Bound states of a network with five attractive vertices and two leads

The wires are AB, AC, BD, BE, EF of length 1; DG, EH, FG of length 2. Half-infinite leads start at A and B. A continuous ψ has the energy ∫ψ′² + Σαψ(vertex)², with α = −1 at A, D, E, F and G; α = 0 at C and H; α = 2 at B. Count the levels λ = −κ² below the continuum, and bound them.

Bounds on λ and κ are rounded outwards (lower ones down, upper ones up), and for the supersolution κ coth κℓ is rounded down and κ/sinh κℓ up. Percentages and factors come from the printed bounds, and are rounded up.

For given vertex values, named after the vertices, the least energy is approached with ψ linear on the wires and nearly constant on the leads:

A² + 5B² + C² + D²/2 + 3E²/2 + F²/2 + H²/2 − 2AB − 2AC − 2BD − 2BE − DG − 2EF − EH − FG
= (C − A)² + (1/2)(H − E)² + (1/2)(D − 2B − G)² + (E − B − F)² − (1/2)(F + 2B + G)² + 4(B − A/4)² − (1/4)A².

With two negative squares, there are exactly two negative levels. Only seven squares appear, so there is also a bounded solution at exactly zero energy.

Cutting every wire at its midpoint lowers all levels, and forcing ψ = 0 at a vertex's neighbours raises the lowest. Either way, each attractive vertex is left at the centre of a star, whose κ solves one equation.

vertex | cut star | pinned star
A | κ[1 + 2 tanh(κ/2)] = 1, κ ≤ 0.624 | unbound: Σ1/ℓ = 2 ≥ 1
D, F | κ[tanh(κ/2) + tanh(κ)] = 1, κ ≤ 0.888 | unbound: Σ1/ℓ = 3/2 ≥ 1
E | κ[2 tanh(κ/2) + tanh(κ)] = 1, κ ≤ 0.745 | unbound: Σ1/ℓ = 5/2 ≥ 1
G | κ[2 tanh(κ)] = 1, κ ≤ 0.772 | unbound: Σ1/ℓ = 1 ≥ 1

So λ₁ ≥ −0.789. No pinned star binds, though the network does.

For given vertex values, the least energy plus κ²∫ψ² is a quadratic form. Its matrix Q has the diagonal α + κ×(leads) + Σκ coth κℓ and the off-diagonals −κ/sinh κℓ. At κ = 0.7, (κ coth κℓ, κ/sinh κℓ) is (1.158, 0.923) for ℓ = 1; (0.790, 0.368) for ℓ = 2. Rounded down and applied to (8, 10, 7, 30, 27, 46, 50, 13), Q gives

A: 2.016×8 − 0.923×(10 + 7) = 0.437
B: 6.174×10 − 0.923×(8 + 30 + 27) = 1.745
C: 1.158×7 − 0.923×8 = 0.722
D: 0.948×30 − 0.923×10 − 0.368×50 = 0.81
E: 2.106×27 − 0.923×(10 + 46) − 0.368×13 = 0.39
F: 0.948×46 − 0.923×27 − 0.368×50 = 0.287
G: 0.580×50 − 0.368×(30 + 46) = 1.032
H: 0.790×13 − 0.368×27 = 0.334

Such a positive vector with no negative row (a supersolution) makes Q positive semidefinite, so λ₁ ≥ −0.49. In general Q has one negative pivot for each level below −κ². Take the pivots from A to H.

At κ = 0.689 they are 2.00, 5.72, 0.693, 0.779, 1.90, 0.486, 0.044, 0.024, and at 0.688 the negative one is H's −0.052, so −0.4748 ≤ λ₁ ≤ −0.4733.
At κ = 0.184 they are 1.21, 4.40, 0.039, −0.571, 2.58, 0.150, 0.014, 0.152, and at 0.183 the negative ones are D's −0.61 and G's −0.012, so −0.03386 ≤ λ₂ ≤ −0.03348.

Against those upper bounds, κ² of the deepest cut stars overstates the binding energies by at most 67% and a factor of 24, and the supersolution, with κ set just above the numerical ground state's, overstates the first by at most 3.6%.